Raising a lower bound a few operators at a time: 4 electrons in 4 orbitals of the cation [CH+]=S with its S–C–H angle at 115°

The cation CHS⁺ (SMILES [CH+]=S), with its S–C–H angle set to 115°. It lies in the xy plane. Bond lengths in Å: C–S 1.48. We keep 4 electrons in 4 localized RHF/6-31G orbitals, and freeze the other 18. Filled in the mean field: 1 = sp(S), 2 = πz(C–S). Empty: 3 = π*(C–S), 4 = πz*(C–S).

Let a_p and b_p remove an up and a down electron from orbital p, and E_pq = a_p†a_q + b_p†b_q. Then H = Σ h_pq E_pq + ½ Σ (pq|rs) (E_pq E_rs − δ_qr E_ps) is defined by these rounded integrals, with h_pq = h_qp and (pq|rs) = (qp|rs) = (rs|pq). Any others are set to zero. That can drop small repulsion integrals, apart from their mean field, which we add to h. With that and the rounding, this H is only a model of the active space. Energies are in millihartree.
h11 = −2372, h22 = −1959, h33 = −1683, h44 = −1552, h13 = −10, h24 = 194
(11|11) = 589, (11|22) = 406, (11|33) = 372, (11|44) = 343, (22|22) = 430, (22|33) = 384, (22|44) = 414, (33|33) = 452, (33|44) = 418, (44|44) = 477
(12|12) = 57, (13|13) = 52, (14|14) = 40, (23|23) = 14, (24|24) = 122, (34|34) = 21
(11|13) = 6, (11|24) = −113, (22|13) = 2, (22|24) = −15, (33|13) = 3, (33|24) = 35, (44|24) = 72
(12|14) = −47, (23|34) = 2

E₀ is the lowest energy of this finite-basis H for 4 electrons with total spin 0. ⟨H⟩ is linear in the moments γ_pq = ⟨E_pq⟩ and Γ(pq|rs) = ⟨E_pq E_rs⟩ − δ_qr γ_ps, the spin-free one- and two-electron reduced density matrices (RDMs). As H is real, we can take the state to be real, with γ_pq = γ_qp and Γ(pq|rs) = Γ(rs|pq) = Γ(qp|sr). Minimizing ⟨H⟩ over all values of the moments that meet a chosen set of necessary conditions is a semidefinite program, and gives a lower bound (the variational 2-RDM method, or bootstrap).

Our operators are the excitations E_pq, the triplet excitations M_pq = √6 b_p†a_q, the singlet pairs S_pq = b_q a_p + b_p a_q, the triplet pairs T_pq = √6 a_q a_p, the hole pairs S† and T†, and c_p = √2 a_p and c†. The square roots only clear fractions. Averaging a state over all directions of its spin leaves γ and Γ unchanged, so we always do so, for trial states too. Then γ and Γ determine the averages of our operators' products. Normal ordering gives
⟨E_pq†E_rs⟩ = δ_pr γ_qs + Γ(qp|rs)
⟨M_pq†M_rs⟩ = 3δ_pr γ_qs − Γ(qp|rs) − 2Γ(qs|rp)
⟨S_pq†S_rs⟩ = Γ(pr|qs) + Γ(ps|qr)
For holes, add 2δ_pq w_rs + 2δ_rs w_pq − δ_ps w_rq − δ_rq w_ps to each Γ(pq|rs), where w = δ − γ.

The N-representability conditions that we impose are:
- Sum rules, two for the number of electrons and one for the total spin: R = Σ γ_pp − 4, R_pq = Σ_r Γ(pq|rr) − 3γ_pq and V_pq = Σ_r Γ(pr|rq) are zero.
- Box bounds: 0 ≤ γ_pp ≤ 2, 0 ≤ Γ(pp|qq) ≤ 4, and any other γ is within ±1 and Γ within ±2.
- ⟨A†A⟩ ≥ 0 for each single operator A above.
- The square O†O has ⟨O†O⟩ ≥ 0 for every real combination O of the operators in a chosen basis, so that their moment matrix ⟨A†B⟩ is positive semidefinite. It has a block for each type of operator, and the constant 1 counts as type E. Complete blocks give the P (S, T), Q (S†, T†) and G (E, M) conditions.

This H is small enough to diagonalize, so we do that first. To make a trial state, we take the main kets of the exact lowest state, and optimize and round their amplitudes. This trial state, which we don't normalize, gives an upper bound. In its kets, pq creates the singlet pair a_p†b_q† + a_q†b_p†, and pp creates a_p†b_p†.
ψ = 200|11 22⟩ − 38|11 44⟩ + 8|11 24⟩ − 8|22 33⟩ − 4|22 44⟩ − 3|11 33⟩ + |33 44⟩
Its energy is U ≈ −6159.524, and its correlation energy, counted from its first ket, is 27. The orbitals hold 2.00, 1.93, 0.00 and 0.07 electrons. By the gap we mean U minus the lower bound, and by a gain or loss a rise or fall of the lower bound. We also solve with complete blocks beforehand, and use that bound and E₀ to judge our progress and decide when to stop.

We start with the operators that act only within orbitals {2, 4}:
Block E: 1, E22, E24, E42, E44
Block M: M22, M24, M42, M44
Block S: S22, S24, S44
Block S†: S22†, S24†, S44†
Block T: T24
Block T†: T24†
Block c: c2, c4
Block c†: c2†, c4†
The bound is then −7538.

At each step we look for single operators or small groups that would rule out the current minimizer, and shortlist them, mainly by cheap estimates that use ψ. We try each candidate by solving again, and keep the one that raises the bound most per operator. Those that we show or work through are picked afterwards: the winner, and a sample that favours large gains and violations. Choices are made before rounding, and ties or very near ties are broken arbitrarily. Gains, losses and computed bounds follow from the rounded gaps, so a very small gain or loss shows as zero. Moments, matrix entries, weights and other diagnostics are each rounded from unrounded values, so they can disagree in the last digits, or show as zero when small. Numbers are computed in floating point unless they are called proved. Proved bounds are rounded outwards, and the windows between them come from the printed numbers, as do percentages. By the minimizer we mean the optimal moments, taken near their analytic centre if they aren't unique.

Step 1. The gap is 1378. We try 22 candidates.
The off-diagonal moments that lower the minimizer's energy most, relative to ψ, are Γ(11|24) = 2 (0.12 in ψ; coefficient −226 in ⟨H⟩, counting every term with this moment), Γ(12|41) = 2 (−0.06 in ψ; coefficient −94 in ⟨H⟩), Γ(12|14) = 2 (0.00 in ψ; coefficient −94 in ⟨H⟩) and Γ(24|33) = −2 (0.00 in ψ; coefficient 70 in ⟨H⟩).
As a check, we then solve for each operator not yet in block E, with these gains: E11 → 591; E12 → 0; E13 → 18; E14 → 0; E21 → 0; E23 → 0; E31 → 16; E32 → 0; E33 → 591; E34 → 0; E41 → 0; E43 → 0.
And for each not yet in block M: M11 → 294; M12 → 0; M13 → 10; M14 → 0; M21 → 0; M23 → 0; M31 → 10; M32 → 0; M33 → 294; M34 → 0; M41 → 0; M43 → 0.
And for each not yet in block S: S11 → 281; S12 → 0; S13 → 0; S14 → 0; S23 → 0; S33 → 78; S34 → 0.
And for each not yet in block S†: S11† → 381; S12† → 0; S13† → 0; S14† → 0; S23† → 0; S33† → 41; S34† → 0.
The best of these is also the best of our candidates. We keep E11, which counts the electrons in sp(S).

The dual solution is a certificate: it writes ⟨H⟩ as the bound plus nonnegative terms, such as weighted squares. A term's slack is its value in ψ, so the slacks add up to the gap and show where the bound, or ψ, falls short. In a tight certificate, an operator's square can therefore have a large weight only if the operator nearly annihilates ψ. A certificate's split into squares isn't unique, so squares that we quote in different places can come from different splits. In tables, O combines the new operators, and perhaps some already in the basis, so that its square has a negative average at the minimizer.

Step 2. The gap is 787. We try 22 candidates, and show 7.
Terms with most slack, taking at most one from each block: 98(2 + Γ(23|34)) has 196; 94(2 − Γ(12|14)) has 188.
Off the diagonal, the energy is lowered most by Γ(12|41) = 1.94 (−0.06 in ψ; coefficient −94 in ⟨H⟩), Γ(12|14) = 2 (0.00 in ψ; coefficient −94 in ⟨H⟩), Γ(12|12) = −2 (0.01 in ψ; coefficient 57 in ⟨H⟩) and Γ(13|13) = −2 (−0.08 in ψ; coefficient 52 in ⟨H⟩).
The minimizer has Γ(23|43) = −2 (0.00 in ψ; coefficient 4 in ⟨H⟩) and Γ(23|23) = −2 (−0.03 in ψ; coefficient 14 in ⟨H⟩). For A = S22†, B = S24† and C = S33†,
⟨A†A⟩ = 4 − 4γ22 + 2Γ(22|22) = 0.14
⟨A†B⟩ = −2γ24 + 2Γ(22|24) = 0.03, ⟨B†B⟩ = 2 − γ22 − γ44 + Γ(22|44) + Γ(24|42) = 0.01
⟨A†C⟩ = 2Γ(23|23) = −4, ⟨B†C⟩ = 2Γ(23|43) = −4, ⟨C†C⟩ = 4 − 4γ33 + 2Γ(33|33) = 4
So O = A + B + C has ⟨O†O⟩ = −12, against 4.1 in ψ.
Adding S33† would constrain Γ(34|34), Γ(23|23) and Γ(23|43), whose box-bound terms have slack 42 + 28 + 8 = 78. It gains 42.
Other candidates:
add | O | ⟨O†O⟩ | in ψ | gain
E23, E43 | E23 + E43 | −4.0 | <0.01 | 196
M33 | M24 − M33 | −7.8 | 0.21 | 196
S11 | S11 − S24 + S44 | −12 | 4.0 | 282
S33 | S24 + S33 | −8.0 | 0.01 | 78
S11† | S11† − S24† | −8.0 | 0.01 | 381
S11†, S13†, S33† | S11† + 0.9 S13† + 0.4 S33† | −13 | 0.5 | 549
We keep S11†, which puts a singlet pair into sp(S). Since S11† puts an electron into the nearly full sp(S), it nearly annihilates ψ, and its square averages to only 0.0078 there. The new certificate has S11† in the square of S11† − 0.1 S24† + 0.06 S22† + 0.04 S44†, with weight 236, and its cross terms with S11† supply all of the coefficient −94 of Γ(12|14) in ⟨H⟩.

Step 3. The gap is 406. We try 22 candidates, and show 7.
Off the diagonal, the energy is lowered most by Γ(12|41) = 1.94 (−0.06 in ψ; coefficient −94 in ⟨H⟩), Γ(13|13) = −2 (−0.08 in ψ; coefficient 52 in ⟨H⟩), Γ(34|34) = −2 (0.01 in ψ; coefficient 21 in ⟨H⟩) and Γ(23|23) = −2 (−0.03 in ψ; coefficient 14 in ⟨H⟩).
The minimizer has Γ(13|22) = 2 (0.00 in ψ; coefficient 4 in ⟨H⟩), Γ(12|23) = 0.5 (0.00 in ψ; coefficient 0 in ⟨H⟩), γ11 = 2.00, γ22 = 1.93, Γ(11|33) = 0, Γ(13|31) = 0 and Γ(22|22) = 1.92. For O = M22 + 0.4 M31,
⟨O†O⟩ = [3γ22 − 3Γ(22|22)] + 0.16[3γ11 − 2Γ(11|33) − Γ(13|31)] − 0.8[2Γ(12|23) + Γ(13|22)] = 0.03 + 0.96 − 2.40 = −1.41, against 1.0 in ψ.
Adding M31 would constrain Γ(13|44) and Γ(13|22), whose box-bound terms have slack 12 + 4 = 16. It gains 9.
Other candidates:
add | O | ⟨O†O⟩ | in ψ | gain
M11 | M11 + M24 | −7.8 | 0.21 | 196
M33 | M24 − M33 | −7.8 | 0.21 | 196
S33 | S24 + S33 | −8.0 | 0.01 | 77
S13† | S11† + S13† | −12 | <0.1 | 18
S33† | S11† + S24† + S33† | −12 | 3.7 | 146
T23, T34 | T23 + T34 | −4.0 | 0.01 | 195
We keep M11, which flips the spin in sp(S). The new certificate has M11 in the square of M11 + 0.35 M24 − 0.17 M44 − 0.06 M42 + …, with weight 84, and its cross terms with M11 supply −49 of the coefficient −226 of Γ(11|24) in ⟨H⟩.

Step 4. The gap is 210.1. We try 22 candidates.
Slack in each block or other part of the certificate, leaving out any that rounds to zero: box bounds 208, S† 2.
Terms with most slack: 52(2 + Γ(13|13)) has 100; 21(2 + Γ(34|34)) has 42; 14(2 + Γ(23|23)) has 28.
Off the diagonal, the energy is lowered most by Γ(13|13) = −2 (−0.08 in ψ; coefficient 52 in ⟨H⟩), Γ(34|34) = −2 (0.01 in ψ; coefficient 21 in ⟨H⟩), Γ(23|23) = −2 (−0.03 in ψ; coefficient 14 in ⟨H⟩) and Γ(11|13) = −2 (0.00 in ψ; coefficient 12 in ⟨H⟩).
As a check, we then solve for each operator not yet in block E, with these gains: E12 → 0.0; E13 → 30.0; E14 → 0.0; E21 → 0.0; E23 → 0.0; E31 → 23.5; E32 → 0.0; E33 → 0.0; E34 → 0.0; E41 → 0.0; E43 → 0.0.
And for each not yet in block M: M12 → 0.0; M13 → 22.0; M14 → 0.0; M21 → 0.0; M23 → 0.0; M31 → 16.0; M32 → 0.0; M33 → 0.0; M34 → 0.0; M41 → 0.0; M43 → 0.0.
And for each not yet in block S: S11 → 0.2; S12 → 0.0; S13 → 0.0; S14 → 0.0; S23 → 0.0; S33 → 77.3; S34 → 0.0.
And for each not yet in block S†: S12† → 0.0; S13† → 18.0; S14† → 0.0; S23† → 0.0; S33† → 146.6; S34† → 0.0.
The best of these is also the best of our candidates. We keep S33†, which puts a singlet pair into π*(C–S).

Step 5. The gap is 63.5. We try 16 candidates, and show 8.
Slack by part: box bounds 30, E 1, S† 33.
Terms with most slack: the square of S44† + 0.89 S33† + 0.58 S11† + 0.58 S22† + … with weight 5.6 has 32; 6.0(2 + Γ(11|13)) has 12; 6.0(2 − Γ(13|44)) has 12.
Off the diagonal, the energy is lowered most by Γ(34|34) = −1.97 (0.01 in ψ; coefficient 21 in ⟨H⟩), Γ(11|13) = −2 (0.00 in ψ; coefficient 12 in ⟨H⟩), γ13 = 1 (0.00 in ψ; coefficient −20 in ⟨H⟩) and γ24 = 0.042 (0.062 in ψ; coefficient 388 in ⟨H⟩).
The minimizer has Γ(11|13) = −2 (0.00 in ψ; coefficient 12 in ⟨H⟩), γ13 = 1 (0.00 in ψ; coefficient −20 in ⟨H⟩), γ11 = 2.00, γ33 = 0.00, Γ(11|11) = 2.00, Γ(11|33) = 0 and Γ(13|31) = 0. For O = M11 − M13,
⟨O†O⟩ = [3γ11 − 3Γ(11|11)] + [3γ33 − 2Γ(11|33) − Γ(13|31)] − 2[3γ13 − 3Γ(11|13)] = 0.00 + 0.00 − 18.00 = −18.00, against less than 0.1 in ψ.
Adding M13 would constrain Γ(11|13), Γ(13|44), Γ(13|22) and γ13, whose box-bound terms have slack 12 + 12 + 4 + 2 = 30. It gains 22.0.
Other candidates:
add | O | ⟨O†O⟩ | in ψ | gain
E13 | E13 − E44 | −3.9 | 0.15 | 29.9
S33 | S33 + S44 | −7.8 | 0.18 | 32.5
S13† | S11† + S13† | −12 | <0.1 | 21.9
T12†, T23† | T12† − 0.9 T23† | −2.6 | 0.18 | 0.0
T14†, T34† | T14† + 0.2 T34† | −0.36 | 0.24 | 0.0
c1, c3 | c3 − 0.4 c1 | −0.48 | 0.32 | 1.9
c1†, c3† | c1† + 0.4 c3† | −0.48 | 0.32 | 1.9
We keep S33, which takes a singlet pair from π*(C–S). Since S33 takes an electron from the nearly empty π*(C–S), it nearly annihilates ψ, and its square averages to only 0.0071 there. The new certificate has S33 in the square of S44 + 0.74 S24 + 0.54 S33 + 0.18 S22, with weight 8.2, and its cross terms with S33 supply 18 of the coefficient 21 of Γ(34|34) in ⟨H⟩.

Step 6. The gap is 31.0. We try 18 candidates, and show 8.
Off the diagonal, the energy is lowered most by Γ(11|13) = −2 (0.00 in ψ; coefficient 12 in ⟨H⟩), γ13 = 1 (0.00 in ψ; coefficient −20 in ⟨H⟩) and Γ(11|24) = 0.132 (0.124 in ψ; coefficient −226 in ⟨H⟩).
The minimizer has Γ(11|13) = −2 (0.00 in ψ; coefficient 12 in ⟨H⟩), Γ(13|22) = 2 (0.00 in ψ; coefficient 4 in ⟨H⟩), γ11 = 1.99, γ22 = 1.92, Γ(11|11) = 1.99, Γ(11|22) = 3.84, Γ(13|31) = 0.00 and Γ(22|22) = 1.92. For O = E11 − E22 + E31,
⟨O†O⟩ = [γ11 + Γ(11|11)] + [γ22 + Γ(22|22)] + [γ11 + Γ(13|31)] − 2Γ(11|22) + 2Γ(11|13) − 2Γ(13|22) = 3.98 + 3.84 + 1.99 − 7.68 − 4.00 − 4.00 = −5.87, against 2.1 in ψ.
Adding E31 would constrain Γ(11|13), Γ(13|44), Γ(13|22) and γ13, whose box-bound terms have slack 12.0 + 12.0 + 4.0 + 2.0 = 30.0. It gains 23.1.
Other candidates:
add | O | ⟨O†O⟩ | in ψ | gain
E13 | E13 − E44 | −3.8 | 0.15 | 29.9
M13 | M11 − M13 | −18 | <0.1 | 22.0
S11, S13 | S13 + 0.6 S11 | −3.4 | 1.4 | 14.0
S13† | S11† + S13† | −12 | <0.1 | 21.9
T14, T34 | T34 − 0.9 T14 | −2.5 | 0.18 | 0.0
T12†, T23† | T12† − 0.9 T23† | −2.5 | 0.18 | 0.0
T14†, T34† | T14† + 0.2 T34† | −0.35 | 0.24 | 0.0
We keep E13, which moves an electron from π*(C–S) to sp(S).

If a square averages to −v at the minimizer, forcing it up to zero should raise the bound by about kv²/2, where k is its stiffness. A new operator often gains more than that, since it allows other squares too. One extra solve gives the stiffness of every square: 1/k = gᵀ(∇²Φ)⁻¹g, where g is the gradient of that average with respect to the independent moments, and Φ = −μ Σ log det is the interior-point solver's barrier, summed over the blocks and scalar inequalities, at the central path's point with μ = gap/200. These estimates can be a poor guide, so we leave them out at steps where box bounds account for much of the gap, and out of a step's table, or its set of worked examples, if that has an estimate far above the gap.

Step 7. The gap is 1.123. We try 18 candidates, and show 8.
Terms with most slack: the square of E24 − 0.59 E11 + 0.21 E44 + 0.88 + … with weight 171 has 0.49; the square of S11† + 0.28 S22† − 0.22 S24† + 0.08 S44† + … with weight 206 has 0.38.
(a) The minimizer has Γ(23|23) = −0.071 (−0.03 in ψ; coefficient 14 in ⟨H⟩), Γ(11|11) = 1.99, Γ(12|12) = 0.02, Γ(13|13) = −0.100, Γ(14|14) = −0.064, Γ(22|22) = 1.92, Γ(24|24) = −0.363, Γ(33|33) = 0.0066, Γ(34|34) = 0.0114 and Γ(44|44) = 0.0705. For O = S33 + 0.9 S44 + 0.2 S22 + 0.1 S11,
⟨O†O⟩ = 2Γ(33|33) + 1.62Γ(44|44) + 0.08Γ(22|22) + 0.02Γ(11|11) + 3.6Γ(34|34) + 0.8Γ(23|23) + 0.4Γ(13|13) + 0.72Γ(24|24) + 0.36Γ(14|14) + 0.08Γ(12|12) = 0.3208 (diagonal) − 0.3386 (cross terms) = −0.0178, against 0.0090 in ψ.
Adding S11 would give the enlarged matrix the lowest eigenvalue −0.011, whose eigenvector's square has stiffness 2200, which suggests a gain of 0.13. It gains 0.121.
(b) The minimizer has Γ(13|44) = 0.029 (0.000 in ψ; coefficient 0 in ⟨H⟩). For A = E13, B = E44 and C = E31,
⟨A†A⟩ = γ33 + Γ(13|31) = 0.0071
⟨A†B⟩ = Γ(13|44) = 0.029, ⟨B†B⟩ = γ44 + Γ(44|44) = 0.15
⟨A†C⟩ = Γ(13|13) = −0.100, ⟨B†C⟩ = Γ(13|44) = 0.03, ⟨C†C⟩ = γ11 + Γ(13|31) = 1.99
So O = A − 0.2B + 0.05C has ⟨O†O⟩ = −0.0041, against 0.0060 in ψ.
Adding E31 would give eigenvalue −0.0051 and stiffness 11000, so we expect 0.14. It gains 0.070.
Gains from other candidates: M14 and M34 → 0.000; M23 and M32 → 0.131; S13 → 0.011; S13† → 0.014; T14, T23 and T34 → 0.113; T23 and T34 → 0.113.
We keep S11, which takes a singlet pair from sp(S). To see why S33 and S11 go together, note that S33|22 33⟩ = S11|11 22⟩. These kets have amplitudes −8 and 200 in ψ, so they cancel in S33 + 0.04 S11. Its square averages to 0.00091 in ψ, against 0.0071 for S33 alone. The new certificate has S11 in the square of S33 + 0.68 S44 + 0.38 S24 + 0.07 S11 + …, with weight 17.

Step 8. The gap is 1.002. We try 19 candidates, and show 9.
Slack by part: single operators 0.02, E 0.60, S 0.06, S† 0.32.
The minimizer has Γ(13|44) = 0.029 (0.000 in ψ; coefficient 0 in ⟨H⟩) and Γ(11|44) = 0.151 (0.145 in ψ). For A = M14 and B = M34,
⟨A†A⟩ = 3γ44 − 2Γ(11|44) − Γ(14|41) = 0
⟨A†B⟩ = −2Γ(13|44) − Γ(14|43) = −0.049, ⟨B†B⟩ = 3γ44 − 2Γ(33|44) − Γ(34|43) = 0.23
So O = A + 0.2B has ⟨O†O⟩ = −0.010, against 0.011 in ψ.
Adding M14 and M34 would give eigenvalue −0.010 and stiffness 0.031, so we expect less than 0.001. They gain 0.000. The new minimizer satisfies this square mainly by moving Γ(14|43) from −0.008 to −0.058.
Other candidates:
add | lowest eigenvector of the enlarged matrix | eigenvalue −v | eigenvector's square in ψ | k | kv²/2 | gain
E31 | 0.9 E13 − 0.3 E44 + 0.05 E31 − 0.2 + … | −0.0049 | 0.0057 | 11000 | 0.13 | 0.067
M12, M14, M21, M23 | 0.8 M23 − 0.4 M12 − 0.4 M14 − 0.2 M21 | −0.016 | 0.011 | 0.00044 | <0.001 | 0.302
M13 | 0.6 M11 − 0.5 M13 + 0.4 M22 − 0.4 M44 + … | −0.012 | 0.0028 | 0.0014 | <0.001 | 0.009
M14, M34, M43 | 0.9 M14 + 0.3 M43 + 0.2 M34 | −0.013 | 0.013 | 0.00077 | <0.001 | 0.000
S13 | 0.7 S13 − 0.7 S33 − 0.05 S44 − 0.04 S11 + … | −0.0094 | 0.0014 | 0.10 | <0.001 | 0.013
T23, T34 | 0.9 T34 − 0.3 T23 | −0.0030 | 0.0012 | 17000 | 0.077 | 0.105
T12†, T14† | 0.9 T12† − 0.3 T14† | −0.0030 | 0.0012 | 17000 | 0.077 | 0.105
T12†, T14†, T23† | T12† − 0.3 T14† − 0.1 T23† | −0.0081 | 0.0055 | 0.055 | <0.001 | 0.105
We keep M12, M14, M21 and M23.

Step 9. The gap is 0.700. We try 15 candidates, and show 7.
Slack by part: E 0.23, M 0.26, S 0.07, S† 0.14.
Terms with most slack: the square of M14 + 0.47 M12 + 0.11 M21 with weight 64 has 0.26; the square of E24 − 0.39 E11 − 0.28 E22 + 1.27 + … with weight 142 has 0.15.
The minimizer has Γ(12|23) = 0.034 (0.000 in ψ; coefficient 0 in ⟨H⟩), γ22 = 1.926, γ33 = 0.005, Γ(11|33) = 0.000, Γ(13|22) = 0.004, Γ(13|31) = 0.00 and Γ(22|22) = 1.922. For O = M13 + M22,
⟨O†O⟩ = [3γ33 − 2Γ(11|33) − Γ(13|31)] + [3γ22 − 3Γ(22|22)] − 2[2Γ(12|23) + Γ(13|22)] = 0.015 + 0.012 − 0.144 = −0.117, against 0.019 in ψ.
Adding M13 would give eigenvalue −0.093 and stiffness 0.10, so we expect less than 0.001. It gains 0.064.
Other candidates:
add | eigenvector | −v | in ψ | k | kv²/2 | gain
E21, E23 | 0.9 E23 − 0.4 E21 | −0.024 | 0.015 | 17 | 0.005 | 0.031
E31 | 0.9 E13 − 0.2 E44 + 0.1 E11 + 0.05 E31 + … | −0.0046 | 0.0043 | 17000 | 0.18 | 0.080
M31 | 0.5 M11 + 0.5 M22 − 0.5 M44 + 0.016 M31 + … | −0.0010 | 0.0015 | 2.6 | <0.001 | 0.001
M41 | M14 + 0.3 M12 − 0.1 M23 − 0.03 M41 + … | −0.0034 | 0.0013 | 64 | <0.001 | 0.189
T23, T34 | T34 − 0.3 T23 | −0.0010 | 0.00073 | 18000 | 0.009 | 0.005
T12†, T23† | T12† − 0.3 T23† | −0.022 | 0.018 | 33 | 0.008 | 0.034
We keep M41, which moves an electron from sp(S) to πz*(C–S) and flips its spin. Note that M14|22 44⟩ = −M41|11 22⟩. These kets have amplitudes −4 and 200 in ψ, so they cancel in M14 − 0.02 M41. Its square averages to 0.00013 in ψ, against 0.0024 for M14 alone. The new certificate has M41 in the square of M14 + 0.49 M12 + 0.08 M21 − 0.02 M41, with weight 65, and its cross terms with M41 supply 7.9 of the coefficient 40 of Γ(14|14) in ⟨H⟩.

With 12 operators added, the bound is −6160.035 and the gap is 0.511. We stop here, because little is left to gain in this way.

To judge what completing one block would gain, we can add up kv²/2 over the negative eigenvectors that it would have at the last minimizer:
block | lowest eigenvalue | Σ kv²/2 | gain
E | −0.025 | 0.15 | 0.084
M | −0.10 | 0.001 | 0.082
S | −0.0066 | <0.001 | 0.010
S† | −0.0077 | <0.001 | 0.014
T | −0.020 | <0.001 | 0.006
T† | −0.020 | <0.001 | 0.006
Completing every block, which gives all of P, Q and G, would leave a gap of 0.401. Adding the T1 and T2 conditions as well, ⟨O†O + OO†⟩ ≥ 0 for every cubic O, would leave 0.058.

For a proof in whole numbers, we take the conditions that we chose, and leave out operators or split blocks wherever that loses little. We then search for whole numbers near their sum-of-squares certificate for 40⟨H⟩, by lattice reduction and simulated annealing. Each Gram matrix Z below is given by its lower triangle. It is positive semidefinite, since in Gaussian elimination every pivot is positive, and so Σ Z_AB ⟨A†B⟩ ≥ 0.

1: 9490
E24: 7956 7088
E11: −3049 −2577 994
E13: −160 0 120 528
E22: −2031 −1698 639 −40 448
E42: 1524 1360 −494 0 −325 261
E44: −1399 −1151 423 −120 325 −220 257
Pivots: 9490, 418, 13, 58, 0.04, 0.02, 0.32

M11: 5850
M44: 1078 3121
M22: 1328 2700 2372
M24: 429 −456 −351 210
M42: −72 73 56 −38 7
Pivots: 5850, 2922, 7.7, 80, 0.01

M14: 2589
M12: 1250 613
M21: 208 102 17
M41: −50 −24 −4 1
Pivots: 2589, 9.5, 0.03, 0.03

S33: 3188
S44: 194 1837
S24: 82 926 571
S22: 92 317 155 56
S11: 151 48 23 11 8
Pivots: 3188, 1825, 104, 0.02, 0.02

S11†: 7257
S22†: 712 931
S24†: −687 −626 467
S44†: 277 166 −115 33
S33†: 369 48 −42 16 19
Pivots: 7257, 861, 40, 0.007, 0.06

Sum rules: −50755 R + 9199 R11 + 240 R13 + 9679 R22 + 2800 R24 + 5681 R33 + 11011 R44 + 4607 V11 + 3615 V22 + 160 V24 − 3055 V33 + 3895 V44
Subtract the averages of all these from 40⟨H⟩. For example, these coefficients of 40⟨H⟩ split as follows:
γ24: 15520 = 15124 (E) + 5832 (M) + 2964 (S†) − 8400 (sum rules)
Γ(11|24): −9040 = −6142 (E) − 5698 (M) + 2800 (sum rules)
Γ(12|21): 2280 = −5942 (M) + 8222 (sum rules)
Γ(12|41): −3760 = −3920 (M) + 160 (sum rules)
Γ(13|13): 2080 = 604 (S) + 1476 (S†)
Γ(14|14): 1600 = 300 (M) + 192 (S) + 1108 (S†)
Γ(14|41): 1600 = −6902 (M) + 8502 (sum rules)
Γ(22|24): −1200 = −4046 (E) + 1770 (M) + 620 (S) − 2504 (S†) + 2960 (sum rules)
Γ(24|24): 4880 = 2720 (E) + 228 (M) + 1268 (S) + 664 (S†)
Γ(24|44): 5760 = −2742 (E) + 2298 (M) + 3704 (S) − 460 (S†) + 2960 (sum rules)
The remainder is −246404 + 26γ33 + 16Γ(22|44) + 28Γ(33|44), which by the box bounds is at least −246404.
So E₀ ≥ −246404/40. The computed bound was −6160.035, so this shorter proof gives up 0.065.

With the trial state, we have proved −6160.100 ≤ E₀ ≤ −6159.523, a window of 0.577, or 2.1% of ψ's correlation energy. Our earlier diagonalization gave E₀ ≈ −6159.569, so the lower bound is off by 0.531 and the upper by 0.046.